Exactly solvable pieces for the SU(3) Heisenberg model on the kagome lattice with centred triangles, J = (1, 1/2)

SU(3) spins, each with three colours, sit on the infinite kagome lattice with centred triangles. Its 2D cell has five sites (A1 to A3, B1, B2), and A2(0,1) is A2 shifted by (0,1) cells. Each cell's twelve bonds form two symmetry classes:
class 1, J₁ = 1: A1–A2, A1–A2(0,1), A1–A3, A1–A3(−1,1), A2–A3, A2–A3(−1,0) (making a connected net)
class 2, J₂ = 1/2: A1–B1, A1–B2(0,1), A2–B1, A2–B2, A3–B1, A3–B2(1,0) (spokes, making a connected net)
H = Σ J Pᵢⱼ counts each bond once, and Pᵢⱼ swaps two sites' colours. Bound the ground-state energy per site, e.

Decimal bounds are rounded outwards (lower ones down, upper ones up). Gaps and percentages come from the printed numbers.

Let pₖ be the mean of ⟨P⟩ over class k. The classes have 6/5 and 6/5 bonds per site, so e = (6/5)p₁ + (3/5)p₂. An operator inequality on a small piece, averaged over its symmetry copies, constrains p₁ and p₂ in any state. Minimizing e under such constraints gives a lower bound. A piece's sites are numbered as listed. The sum C of all swaps within a set equals Σ (column − row) over the boxes of its Young diagram, which has at most three rows, and subsets' diagrams combine by the Littlewood–Richardson rule. Diagrams are given by row lengths, in the order of the C terms.

Single bonds allow −1 ≤ p₁, p₂ ≤ 1, so e ≥ −9/5, with the optimum p = (−1, −1).

Stars.
(a) On the six-arm star {A1, A2, A3, B1, A2(0,1), B2(0,1), A3(−1,1)}, P₁₂+P₁₃+P₁₄+P₁₅+P₁₆+P₁₇ = C(1…7) − C(2…7) has minimum −2, at [3,3,1] [3,3] (C = 1, 3), [4,2,1] [4,2] (C = 3, 5) and [5,1,1] [5,1] (C = 7, 9), and next −1. Its bonds 1–2, 1–3, 1–5, 1–7 (class 1) and 1–4, 1–6 (class 2) give 4p₁ + 2p₂ ≥ −2, which the last optimum's −6 violates.
By (a), e = (3/10)(4p₁ + 2p₂) ≥ −3/5, now at p = (−1/6, −2/3).

Simplices.
(b) On the tetrahedron {A1, A2, A3, B1}, P₁₂+P₁₃+P₁₄+P₂₃+P₂₄+P₃₄ = C(1…4) has minimum −2, at [2,1,1], and next 0, at [2,2]. Its bonds 1–2, 1–3, 2–3 (class 1) and 1–4, 2–4, 3–4 (class 2) give 3p₁ + 3p₂ ≥ −2, which the last optimum's −5/2 violates.
They gain nothing, as p = (−1/3, −1/3) has the same energy and satisfies the earlier ones and all 3 inequalities kept for these pieces. The others are 3p₁ ≥ −3, from equal weights on the triangle {A1, A2, A3}; and p₁ + 2p₂ ≥ −3, from equal weights on the triangle {A1, A3, B1}.

Complete multipartite pieces.
(c) On the square {A1, A2, A3, B1} (opposite corners first), P₁₃+P₁₄+P₂₃+P₂₄ = C(1…4) − C(3,4) − C(1,2) has minimum −2, at [2,1,1] [2] [1,1] (C = −2, 1, −1) and [2,2] [2] [2] (C = 0, 1, 1), up to swapping like groups of sites, and next 0, for example at [2,1,1] [1,1] [1,1] (C = −2, −1, −1). Its bonds 1–3, 2–3 (class 1) and 1–4, 2–4 (class 2) give 2p₁ + 2p₂ ≥ −2, which the last optimum's −4/3 satisfies.
They gain nothing, as p = (−1/3, −1/3) still satisfies the one inequality kept for these pieces.

Pieces with weighted inner bonds.
(d) On the 7-site piece {A1, A2, A3, B1, A2(0,1), B2(0,1), A3(−1,1)}, 3(P₁₂+P₁₃+P₁₄+P₁₅+P₁₆+P₁₇) + P₂₃+P₂₄+P₃₄+P₅₆+P₅₇+P₆₇ = 3C(1…7) − 3C(2…7) + C(5…7) + C(2…4) has minimum −6, at [3,2,2] [3,2,1] [2,1] [1³] (C = −1, 0, 0, −3), [3,3,1] [3,3] [2,1] [2,1] (C = 1, 3, 0, 0) and [4,2,1] [4,2] [2,1] [2,1] (C = 3, 5, 0, 0), up to swapping like groups of sites, and next −3. Its six class-1 and six class-2 bonds, counted with their weights, give 14p₁ + 10p₂ ≥ −6, which the last optimum's −8 violates.
The new optimum also rests on a piece of an earlier kind.
(e) On the four-arm star {A1, A2, A3, A2(0,1), A3(−1,1)}, P₁₂+P₁₃+P₁₄+P₁₅ = C(1…5) − C(2…5) has minimum −2, at [2,2,1] [2,2] (C = −2, 0) and [3,1,1] [3,1] (C = 0, 2), and next −1, at [4,1] [4] (C = 5, 6). Its four bonds of class 1 give 4p₁ ≥ −2, which the last optimum's −4/3 satisfies.
By (e) and (d), e = (9/100)(4p₁) + (3/50)(14p₁ + 10p₂) ≥ −9/50 − 9/25 = −27/50, now at p = (−1/2, 1/10).

Trial states give upper bounds.
A group of n sites, antisymmetrized in n colours, has P = −1 inside. Between groups of n and m sites with s colours in common, ⟨P⟩ = s/(nm).
Colour {A1, A2, A3} with 1,2,3, {B1} with 1 and {B2} with 1, and repeat in every cell. Then p₁ = (3 × (−1) + 3 × 1/3)/6 = −1/3 and p₂ = 1/3, so e ≤ −1/5 = −0.2.
Random colours have e = 3/5, and the trial state gains 4/5 on that.

Each row keeps the pieces above it, except in the last column. Gaps run from the exact fractions above to the −1/5 of the trial state, relative to that gain.
pieces added | inequalities kept for these pieces (the strongest for each left side) | e ≥ | gap | e ≥ from these and single bonds
single bonds | 4 | −1.8000 | 200% | −1.8000
stars | 6 | −0.6000 | 50% | −0.6000
simplices | 3 | −0.6000 | 50% | −1.0000
complete multipartite pieces | 1 | −0.6000 | 50% | −1.2000
pieces with weighted inner bonds | 33 | −0.5400 | 43% | −0.6231
The last column also rests on:
  3p₁ − 9p₂ ≥ −6, from weights 1 (2–3, 2–4, 3–4) and −3 (1–2, 1–3, 1–4) on the tetrahedron {B1, A1, A2, A3}
  for simplices, e = (3/5)p₁ + (1/5)(3p₁ + 3p₂) ≥ −3/5 − 2/5 = −1
  for complete multipartite pieces, e = (3/5)p₁ + (3/10)(2p₁ + 2p₂) ≥ −3/5 − 3/5 = −6/5
  for pieces with weighted inner bonds, e = (3/130)(3p₁ − 9p₂) + (21/260)(14p₁ + 10p₂) ≥ −9/65 − 63/130 = −81/130
Of the inequalities kept in all rows together, 35 aren't printed above, as no bound in the table needs them.

So −0.5400 ≤ e ≤ −0.2000. The trial state leaves slack 2/3 in (e) and 14/3 in (d). Multiplied by 9/100 and 3/50, that is 18% and 82% of the gap of 17/50. With e ≤ −1/5, single bonds and the lettered inequalities force −0.500 ≤ p₁ ≤ 0.334; p₂ ≤ 0.667.

Varying J₂ alone also uses:
  −3p₁ + 9p₂ ≥ −6, from weights 3 (1–2, 1–3, 1–4) and −1 (2–3, 2–4, 3–4) on the tetrahedron {B1, A1, A2, A3}
  8p₁ + 10p₂ ≥ −6, from weights 3 (1–2, 1–3, 1–4, 1–5) and 2 (3–4, 3–5, 4–5) on the 5-site piece {A1, B2(0,1), A2, A3, B1}
The bound is then a broken line:
J₂ | optimal p | e ≥
0 to 5/7 | (−1/2, 1/10) | −3/5 + (3/25)J₂
5/7 to 5/4 | (0, −3/5) | −(18/25)J₂
5/4 to 2 | (1/17, −11/17) | 6/85 − (66/85)J₂